Squares of spin sums for a Heisenberg magnet on a graph of five sites and eight bonds

Site i has spin sᵢ and spin vector Sᵢ (ħ = 1). Enclose the lowest eigenvalue E₀ of
  (a) H = 3S₁·S₂ + 3S₁·S₃ + 3S₂·S₃ + S₂·S₄ + S₂·S₅ + S₃·S₄ + S₃·S₅ + S₄·S₅, with all spins 3/2
  (b) H = S₁·S₂ + S₁·S₃ + 2S₂·S₃ + S₂·S₄ + S₂·S₅ + S₃·S₄ + S₃·S₅ + S₄·S₅, with spin 3/2 on site 1; 5/2 on sites 2, 3, 4 and 5
  (c) H = 4S₁·S₂ + 4S₁·S₃ + 3S₂·S₃ + 4S₂·S₄ + S₂·S₅ + 4S₃·S₄ + S₃·S₅ + 4S₄·S₅, with all spins 5/2

Bounds are rounded outwards (lower ones down, upper ones up). Percentages come from the rounded numbers as printed, and those for product states are rounded up.

(a) Each Sᵢ² is a number, so any diagonal may be added to the matrix of couplings. The diagonal (9/2, 3, 3, 1, 1) makes it positive semidefinite:
  2H + (9/2)S₁² + 3S₂² + 3S₃² + S₄² + S₅² = (1/2)(3S₁ + 2S₂ + 2S₃)² + (S₂ + S₃ + S₄ + S₅)².
So E₀ ≥ −[(9/2)·(15/4) + 3·(15/4) + 3·(15/4) + 15/4 + 15/4]/2 = −375/16 = −23.4375. Not every square can vanish:
  (3S₁ + 2S₂ + 2S₃)² ≥ 15/4. With A = S₁ and B = S₂ + S₃ it equals 6(A + B)² + 3A² − 2B², which is least when A + B, A and B have the spins 1/2, 3/2 and 2.
This adds [(1/2)·(15/4)]/2, and E₀ ≥ −45/2 = −22.5.

For an upper bound, take coherent spins in a plane, with sites 1 to 5 at 0°, 150°, 210°, 30°, 330°. Each bond gives its coupling times sᵢsⱼ times a cosine. Leaving out any zeros, ⟨H⟩ = (27/4)·(−√3/2) + (27/4)·(−√3/2) + (27/4)·(1/2) + (9/4)·(−1/2) + (9/4)·(−1) + (9/4)·(−1) + (9/4)·(−1/2) + (9/4)·(1/2) = −9/4 − 27√3/4 ≤ −13.9413. For classical vectors of lengths sᵢ the same identity gives H ≥ −225/16, so no product state is more than 0.9% deeper.

To do better, take the state with
  S₂ + S₃ (spin 3) and S₁ + S₄ + S₅ (spin 9/2) coupled to spin 3/2 up, with scalar product −33/2 and ⟨S₁ᶻ⟩ = ⟨S₄ᶻ⟩ = ⟨S₅ᶻ⟩ = 11/10, ⟨S₂ᶻ⟩ = ⟨S₃ᶻ⟩ = −9/10
In a group of sites at its largest spin p, Sᵢ acts as sᵢ/p times the group's spin, and an inner bond gives sᵢsⱼ. The moments follow from a rule: if spins p and q are coupled to total spin S with Sᶻ = S, the first has the mean z component [S(S+1) + p(p+1) − q(q+1)]/(2S + 2). This gives ⟨H⟩ = 3·(−11/4) + 3·(−11/4) + 3·(9/4) − 11/4 − 11/4 − 11/4 − 11/4 + 9/4 = −37/2 = −18.5.

Hence −22.5 ≤ E₀ ≤ −18.5, a gap of 22% of the trial energy's depth below the spectrum's mean (at 0). Numerically (uncertified) E₀ ≈ −20.7122, so the upper bound has 55% of the slack.

(b) The diagonal (1, 2, 2, 1, 1) makes the couplings positive semidefinite:
  2H + S₁² + 2S₂² + 2S₃² + S₄² + S₅² = (S₁ + S₂ + S₃)² + (S₂ + S₃ + S₄ + S₅)².
So E₀ ≥ −[15/4 + 2·(35/4) + 2·(35/4) + 35/4 + 35/4]/2 = −225/8 = −28.125. Also
  (S₁ + S₂ + S₃)² ≥ 3/4, as its spin is at least 1/2.
This adds [3/4]/2, and E₀ ≥ −111/4 = −27.75.

For an upper bound, take coherent spins in a plane, with sites 1 to 5 at 0°, 90°, 240°, 270°, 60°. Then ⟨H⟩ = (15/4)·(−1/2) + (25/2)·(−√3/2) + (25/4)·(−1) + (25/4)·(√3/2) + (25/4)·(√3/2) + (25/4)·(−1) + (25/4)·(−√3/2) = −115/8 − 25√3/8 ≤ −19.7876. For classical vectors the same identity gives H ≥ −159/8, so no product state is more than 0.5% deeper.

To do better, take the state with
  the singlets S₂·S₃ = S₄·S₅ = −35/4
  S₁ᶻ = 3/2
A bond between separate factors of the state gives ⟨Sᵢᶻ⟩⟨Sⱼᶻ⟩. This gives ⟨H⟩ = 2·(−35/4) − 35/4 = −105/4 = −26.25.

Hence −27.75 ≤ E₀ ≤ −26.25, a gap of 5.7% of the trial energy's depth below the spectrum's mean (at 0). Numerically E₀ ≈ −26.7500, so the lower bound has 67% of the slack.

(c) The diagonal (8, 4, 4, 12, 2) makes the couplings positive semidefinite:
  2H + 8S₁² + 4S₂² + 4S₃² + 12S₄² + 2S₅² = 2(2S₁ + S₂ + S₃)² + (1/2)(2S₂ + S₃ + 4S₄ + S₅)² + (S₃ + 2S₄ + S₅)² + (1/2)(S₃ − S₅)².
So E₀ ≥ −[8·(35/4) + 4·(35/4) + 4·(35/4) + 12·(35/4) + 2·(35/4)]/2 = −525/4 = −131.25. Also
  (2S₁ + S₂ + S₃)² ≥ 5. With A = S₁ and B = S₂ + S₃ it equals 2(A + B)² + 2A² − B², which is least when the spins are 3/2, 5/2 and 4.
  (S₃ + 2S₄ + S₅)² ≥ 5. With A = S₃ + S₅ and B = S₄ it equals 2(A + B)² − A² + 2B², which is least when the spins are 3/2, 4 and 5/2.
  (S₃ − S₅)² ≥ 5. With A = S₃ and B = S₅ it equals −(A + B)² + 2A² + 2B², which is least when the spins are 5, 5/2 and 5/2.
This adds [2·5 + 5 + (1/2)·5]/2, and E₀ ≥ −245/2 = −122.5.

For an upper bound, take coherent spins in a plane, with sites 1 to 5 at 0°, 180°, 180°, 0°, 180°. Then ⟨H⟩ = 25·(−1) + 25·(−1) + 75/4 + 25·(−1) + 25/4 + 25·(−1) + 25/4 + 25·(−1) = −375/4 = −93.75. For classical vectors the same identity gives H ≥ −375/4, so this is a classical ground state.

To do better, take the state with
  S₁ + S₄ (spin 5) and S₂ + S₃ + S₅ (spin 15/2) coupled to spin 5/2 up, with scalar product −85/2 and ⟨S₁ᶻ⟩ = ⟨S₄ᶻ⟩ = −25/14, ⟨S₂ᶻ⟩ = ⟨S₃ᶻ⟩ = ⟨S₅ᶻ⟩ = 85/42
This gives ⟨H⟩ = 4·(−85/12) + 4·(−85/12) + 3·(25/4) + 4·(−85/12) + 25/4 + 4·(−85/12) + 25/4 + 4·(−85/12) = −1325/12 ≤ −110.4166.

Hence −122.5 ≤ E₀ ≤ −110.4166, a gap of 11% of the trial energy's depth below the spectrum's mean (at 0). Numerically E₀ ≈ −113.0736, so the lower bound has 78% of the slack.